Classical Heisenberg spins on the breathing pyrochlore lattice, with J₁, J₂, J₃, J₄ and J₄′

The infinite breathing pyrochlore lattice has sites (0,0,0), (2,2,0), (2,0,2), (0,2,2), repeated with periods (5,5,0), (5,0,5) and (0,5,5), with metric R² = x² + y² + z². Each site has a classical unit vector S in three dimensions, and H = Σ J Sᵢ·Sⱼ, counting each pair once, with couplings labelled by symmetry class.

class | R² | example | pairs per site
1 | 8 | (0,0,0) to (2,2,0) | 3/2
2 | 18 | (−3,−3,0) to (0,0,0) | 3/2
3 | 38 | (0,0,0) to (5,−3,2) | 6
4 | 50 | (0,0,0) to (−5,5,0) | 3
4′ | 50 | (0,0,0) to (5,5,0) | 3

Bound the ground-state energy per site, E₀, for (J₁, J₂, J₃, J₄, J₄′) = (3, 1, 1, 1, 1), (20, 9, −4, 2, 1), (−5, −3, 1, 1, −1) and (−8, 5, 8, 2, 4).

Decimal bounds are rounded outwards (lower ones down, upper ones up). The field that saturates the spins is rounded up, and gaps come from the printed bounds.

The Luttinger–Tisza method relaxes |S| = 1 on every site to ⟨|S|²⟩ = 1 on average. The energy is then a quadratic form in Fourier modes, so E₀ ≥ min λ(k), where λ is the lowest eigenvalue of Λ = ½ Σ J e^(ik·r), summed over the separations r from one sublattice to another. Here k·r = ux + vy + wz, and the sublattices are those of (0,0,0), (0,2,2), (2,0,2) and (2,2,0). The nonzero upper entries are
Λ₁₁ = J₄(cos(5u−5w) + cos(5u−5v) + cos(5v−5w)) + J₄′(cos(5u+5v) + cos(5u+5w) + cos(5v+5w))
Λ₁₂ = (1/2)J₁ e^(i(2v+2w)) + (1/2)J₂ e^(i(−3v−3w)) + (1/2)J₃(e^(i(5u+2v−3w)) + e^(i(5u−3v+2w)) + e^(i(−5u+2v−3w)) + e^(i(−5u−3v+2w)))
Λ₁₃ = (1/2)J₁ e^(i(2u+2w)) + (1/2)J₂ e^(i(−3u−3w)) + (1/2)J₃(e^(i(2u+5v−3w)) + e^(i(2u−5v−3w)) + e^(i(−3u+5v+2w)) + e^(i(−3u−5v+2w)))
Λ₁₄ = (1/2)J₁ e^(i(2u+2v)) + (1/2)J₂ e^(i(−3u−3v)) + (1/2)J₃(e^(i(2u−3v+5w)) + e^(i(2u−3v−5w)) + e^(i(−3u+2v+5w)) + e^(i(−3u+2v−5w)))
Λ₂₂ = J₄(cos(5u+5v) + cos(5u+5w) + cos(5v−5w)) + J₄′(cos(5u−5w) + cos(5u−5v) + cos(5v+5w))
Λ₂₃ = (1/2)J₁ e^(i(2u−2v)) + (1/2)J₂ e^(i(−3u+3v)) + (1/2)J₃(e^(i(2u+3v+5w)) + e^(i(2u+3v−5w)) + e^(i(−3u−2v+5w)) + e^(i(−3u−2v−5w)))
Λ₂₄ = (1/2)J₁ e^(i(2u−2w)) + (1/2)J₂ e^(i(−3u+3w)) + (1/2)J₃(e^(i(2u+5v+3w)) + e^(i(2u−5v+3w)) + e^(i(−3u+5v−2w)) + e^(i(−3u−5v−2w)))
Λ₃₃ = J₄(cos(5u+5v) + cos(5u−5w) + cos(5v+5w)) + J₄′(cos(5u+5w) + cos(5u−5v) + cos(5v−5w))
Λ₃₄ = (1/2)J₁ e^(i(2v−2w)) + (1/2)J₂ e^(i(−3v+3w)) + (1/2)J₃(e^(i(5u+2v+3w)) + e^(i(5u−3v−2w)) + e^(i(−5u+2v+3w)) + e^(i(−5u−3v−2w)))
Λ₄₄ = J₄(cos(5u+5w) + cos(5u−5v) + cos(5v+5w)) + J₄′(cos(5u+5v) + cos(5u−5w) + cos(5v−5w))

Symmetric points of the zone, with some exact eigenvalues, are:
k₁ = (0°, 0°, 0°): (6J₄ + 6J₄′ − J₁ − J₂ − 4J₃)/2 (×3), (3J₁ + 3J₂ + 12J₃ + 6J₄ + 6J₄′)/2
k₂ = (36°, 0°, 0°): (3J₁ − J₂ − 4J₃ − 2J₄ − 2J₄′)/2, (3J₂ − J₁ − 4J₃ − 2J₄ − 2J₄′)/2, (4J₃ − J₁ − J₂ − 2J₄ − 2J₄′)/2 (×2)
k₃ = (36°, 18°, 0°): (3J₁ − J₂ − 4J₃ − 2J₄ − 2J₄′)/2, (3J₂ − J₁ − 4J₃ − 2J₄ − 2J₄′)/2, (4J₃ − J₁ − J₂ − 2J₄ − 2J₄′)/2 (×2)
k₄ = (18°, 18°, 18°): (2J₄′ − J₁ − J₂ − 2J₄)/2 (×2), and two more

For (3, 1, 1, 1, 1), in terms of each class's mean C = ⟨Sᵢ·Sⱼ⟩, the energy per site is E = (9/2)C₁ + (3/2)C₂ + 6C₃ + 3C₄ + 3C₄′ ≥ −18. A squared sum of the spins a, b, c, … of a cluster is never negative, and averaging it over the cluster's symmetry images constrains these means. Brackets give the classes of its pairs. Elaborate squares can do better than simple ones, but are listed only where they match the best bound from λ.
On the tetrahedron a (0,0,0), b (5,5,0), c (2,0,2), d (0,2,2) [ac, ad, cd in class 1; bc, bd in 3; ab in 4′], ⟨|a + b + c + d|²⟩ = 4 + 6C₁ + 4C₃ + 2C₄′, so L₁ = 2 + 3C₁ + 2C₃ + C₄′ ≥ 0.
On the 6-site cluster a (0,0,0), b (2,2,0), c (5,5,0), d (2,0,2), e (5,0,5), f (0,5,5) [ab, ad, bd in 1; bc, de in 2; be, bf, cd, df in 3; ce, cf, ef in 4; ac, ae, af in 4′], ⟨|a + b + c + d + e + f|²⟩ = 6 + 6C₁ + 4C₂ + 8C₃ + 6C₄ + 6C₄′, so L₂ = 3 + 3C₁ + 2C₂ + 4C₃ + 3C₄ + 3C₄′ ≥ 0.
On a (0,0,0), b (−5,5,0), c (0,2,2), d (−3,5,2), e (−5,0,5) [ac, bd in 1; cd in 2; ad, bc, ce, de in 3; ab, ae, be in 4], L₃ = ⟨|a + b + c + d + e|²⟩ = 5 + 4C₁ + 2C₂ + 8C₃ + 6C₄ ≥ 0.
On the tetrahedron a (0,0,0), b (5,5,0), c (0,2,2), d (5,0,5) [ac in 1; bc, cd in 3; bd in 4; ab, ad in 4′], ⟨|a + b + c + d|²⟩ = 4 + 2C₁ + 4C₃ + 2C₄ + 4C₄′, so L₄ = 2 + C₁ + 2C₃ + C₄ + 2C₄′ ≥ 0.
On a (5,2,−3), b (0,0,0), c (5,5,0), d (2,0,2), e (0,2,2) [bd, be, de in 1; ac in 2; ab, ad, cd, ce in 3; ae, bc in 4′], L₅ = ⟨|a + b + c + d + e|²⟩ = 5 + 6C₁ + 2C₂ + 8C₃ + 4C₄′ ≥ 0. So E + 129/28 = (3/7)L₁ + (3/7)L₂ + (3/14)L₃ + (3/7)L₄ + (3/28)L₅ ≥ 0.
In floating point, λ = 2, −4, −4, −2 at the symmetric points. The least found is −4.0500, at k = (31.5°, 0°, 0°). A grid of N steps along each reciprocal period misses at most B(2π/N)²/8, where B sums bounds on Λ's second derivatives in those phases. With B = 891/50, the grids N = 8, 64, 8192 (refined only where needed, in interval arithmetic) have the least λ = −4.0082, −4.0500, −4.0500, and so prove E₀ ≥ −5.4, −4.072, −4.0501, in 9 s.
Coplanar spins at azimuth k·r + φ on the site at r (one φ for each sublattice), with k = (31.5°, 0°, 0°), φ = (0°, 0°, 144.1°, 144.1°), all at polar angle 90° (as whenever none is given), have C = (−0.260142, 0.765413, −0.388657, −0.282586, −0.282586) and E ≤ −4.0499. So −4.0501 ≤ E₀ ≤ −4.0499. Relative to the size of the upper bound, the gaps were 344% (bonds), 14% (squares) and 0.0049% (Luttinger–Tisza, all from the grid and rounding). The lower bound used only ⟨|S|²⟩ = 1, so it holds for every mode. The uniform mode has eigenvalue 18, so at magnetization M, E ≥ −4.0501 + 22.0501M², and a field h ≥ 44.11, which adds −hM, saturates the spins.

For (20, 9, −4, 2, 1), E = 30C₁ + (27/2)C₂ − 24C₃ + 6C₄ + 3C₄′ ≥ −153/2.
On the regular tetrahedron a (0,0,0), b (2,2,0), c (2,0,2), d (0,2,2) [all pairs in class 1], ⟨|a + b + c + d|²⟩ = 4 + 12C₁, so L₆ = 1 + 3C₁ ≥ 0.
On the regular tetrahedron a (0,−3,−3), b (−3,0,−3), c (−3,−3,0), d (0,0,0) [all pairs in class 2], ⟨|a + b + c + d|²⟩ = 4 + 12C₂, so L₇ = 1 + 3C₂ ≥ 0.
On a (0,−3,−3), b (−3,0,−3), c (−3,−3,0), d (2,2,0), e (2,0,2), f (0,2,2) [de, df, ef in 1; ab, ac, bc in 2; ad, ae, bd, bf, ce, cf in 3; af, be, cd in 4′], ⟨|d + e + f − a − b − c|²⟩ = 6 + 6C₁ + 6C₂ − 12C₃ − 6C₄′, so L₈ = 1 + C₁ + C₂ − 2C₃ − C₄′ ≥ 0.
On the regular tetrahedron a (0,0,0), b (−5,5,0), c (−5,0,5), d (0,5,5) [ab, ac, bc in 4; ad, bd, cd in 4′], L₉ = ⟨|a + b + c + 2d|²⟩ = 7 + 6C₄ + 12C₄′ ≥ 0.
On the tetrahedron a (−5,−5,0), b (0,0,0), c (2,0,2), d (−3,2,5) [bc in 1; bd, cd in 3; ab in 4′; ac, ad in a further class 7, with R² = 78], ⟨|a + b + c − d|²⟩ = 4 + 2C₁ − 4C₃ + 2C₄′, so L₁₀ = 2 + C₁ − 2C₃ + C₄′ ≥ 0. So E + 55/2 = 6L₆ + L₇ + (21/2)L₈ + L₉ + (3/2)L₁₀ ≥ 0.
Here λ = 5/2, −51/2, −51/2, −31/2 at the symmetric points. The least found is −26.1146, at k = (36°, 7.6°, 7.6°). With B = 567/10, the grids N = 8, 64, 8192 have the least λ = −26.0382, −26.1124, −26.11456, and so prove E₀ ≥ −30.5, −26.181, −26.1146, in 5 s. The eigenvector there would need |S|² = (1.82, 1.82, 0.18, 0.18) on the sublattices.
Coplanar spins with k = (0°, 0°, 36°), φ = (0°, 180°, 0°, 180°) have C = (−1/3, −1/3, 1/3, −1/3, −1/3) and E = −51/2. So −26.1146 ≤ E₀ ≤ −51/2. The gaps were 200% (bonds), 7.8% (squares) and 2.4% (Luttinger–Tisza).

For (−5, −3, 1, 1, −1), E = −(15/2)C₁ − (9/2)C₂ + 6C₃ + 3C₄ − 3C₄′ ≥ −24.
On the sites of L₄, L₁₁ = ⟨|b + c + d − 2a|²⟩ = 7 − 4C₁ + 4C₃ + 2C₄ − 8C₄′ ≥ 0.
On the tetrahedron a (−3,−3,0), b (0,0,0), c (2,0,2), d (0,2,2) [bc, bd, cd in 1; ab in 2; ac, ad in 3], L₁₂ = ⟨|a − 2b + c + d|²⟩ = 7 − 6C₁ − 4C₂ + 4C₃ ≥ 0.
On a (−3,0,−3), b (−5,2,−3), c (0,0,0), d (−5,5,0), e (0,2,2), f (−3,5,2) [ab, ce, df in 1; ac, bd, ef in 2; ad, ae, bc, bf, cf, de in 3; af, be, cd in 4], ⟨|a − b − c + d + e − f|²⟩ = 6 − 6C₁ − 6C₂ + 12C₃ − 6C₄, so L₁₃ = 1 − C₁ − C₂ + 2C₃ − C₄ ≥ 0.
On the tetrahedron a (0,0,0), b (−5,5,0), c (0,2,2), d (−5,0,5) [ac in 1; bc, cd in 3; ab, ad, bd in 4], L₁₄ = ⟨|2a + b − c + d|²⟩ = 7 − 4C₁ − 4C₃ + 10C₄ ≥ 0.
On the sites of L₉, ⟨|a + b + c − d|²⟩ = 4 + 6C₄ − 6C₄′, so L₁₅ = 2 + 3C₄ − 3C₄′ ≥ 0. So E + 213/20 = (3/20)L₁₁ + (3/5)L₁₂ + (21/10)L₁₃ + (3/10)L₁₄ + (3/5)L₁₅ ≥ 0.
Here λ = −6, −8, −8, −10.1854 at the symmetric points. The least found is −10.1854, at k₄. With B = 1107/50, the grids N = 8, 64, 8192 each have the least λ = −10.18535, and so prove E₀ ≥ −11.9, −10.213, −10.1854, in 1 s. The eigenvector at (18°, 18°, 18°) would need |S|² in about the ratio 0.03 : 1 : 1 : 1 on the sublattices.
Collinear spins with k = (0°, 0°, 36°), φ = (0°, −72°, −72°, 0°) have C = (1, −1/3, −1/3, −1/3, −1/3) and E = −8. Coplanar spins with k = (18°, 18°, 18°), φ = (180°, 108°, 108°, 108°) and polar angles (158.6°, 107°, 107°, 107°) have C = (0.81057, 0.46164, 0.17885, 0.08548, 0.47617) and E ≤ −8.2556. Noncoplanar spins, optimized in the 32-site cell with periods (10,10,0), (10,0,10), (0,10,10) (directions not listed), have C = (0.77747, 0.52412, 0, −0.31696, 0.31696) and E ≤ −10.0913. So −10.1854 ≤ E₀ ≤ −10.0913. The gaps were 138% (bonds), 5.5% (squares) and 0.93% (Luttinger–Tisza).

For (−8, 5, 8, 2, 4), E = −12C₁ + (15/2)C₂ + 48C₃ + 6C₄ + 12C₄′ ≥ −171/2.
On the tetrahedron a (5,0,−5), b (0,−3,−3), c (5,−5,0), d (0,0,0) [bd in 2; ab, bc in 3; ac, ad, cd in 4], ⟨|a + b + c + d|²⟩ = 4 + 2C₂ + 4C₃ + 6C₄, so L₁₆ = 2 + C₂ + 2C₃ + 3C₄ ≥ 0.
On the tetrahedron a (0,−3,−3), b (−3,0,−3), c (−5,−5,0), d (0,0,0) [ab, ad, bd in 2; ac, bc in 3; cd in 4′], ⟨|a + b + c + d|²⟩ = 4 + 6C₂ + 4C₃ + 2C₄′, so L₁₇ = 2 + 3C₂ + 2C₃ + C₄′ ≥ 0.
On the tetrahedron a (5,0,−5), b (2,5,−3), c (0,0,0), d (5,5,0) [bd in 2; ab, bc in 3; ac in 4; ad, cd in 4′], ⟨|a + b + c + d|²⟩ = 4 + 2C₂ + 4C₃ + 2C₄ + 4C₄′, so L₁₈ = 2 + C₂ + 2C₃ + C₄ + 2C₄′ ≥ 0. So E + 73/2 = (1/2)L₇ + 12L₁₃ + (9/2)L₁₆ + 3L₁₇ + (9/2)L₁₈ ≥ 0.
Here λ = 7/2, −73/2, −73/2, −15.0326 at the symmetric points. The least found is −73/2, at k₂ and k₃.
Collinear spins with k = (0°, 0°, 36°), φ = (0°, −72°, −72°, 0°) have C = (1, −1/3, −1/3, −1/3, −1/3) and E = −73/2. So E₀ = −73/2. The gaps were 134% (bonds) and 0 (squares).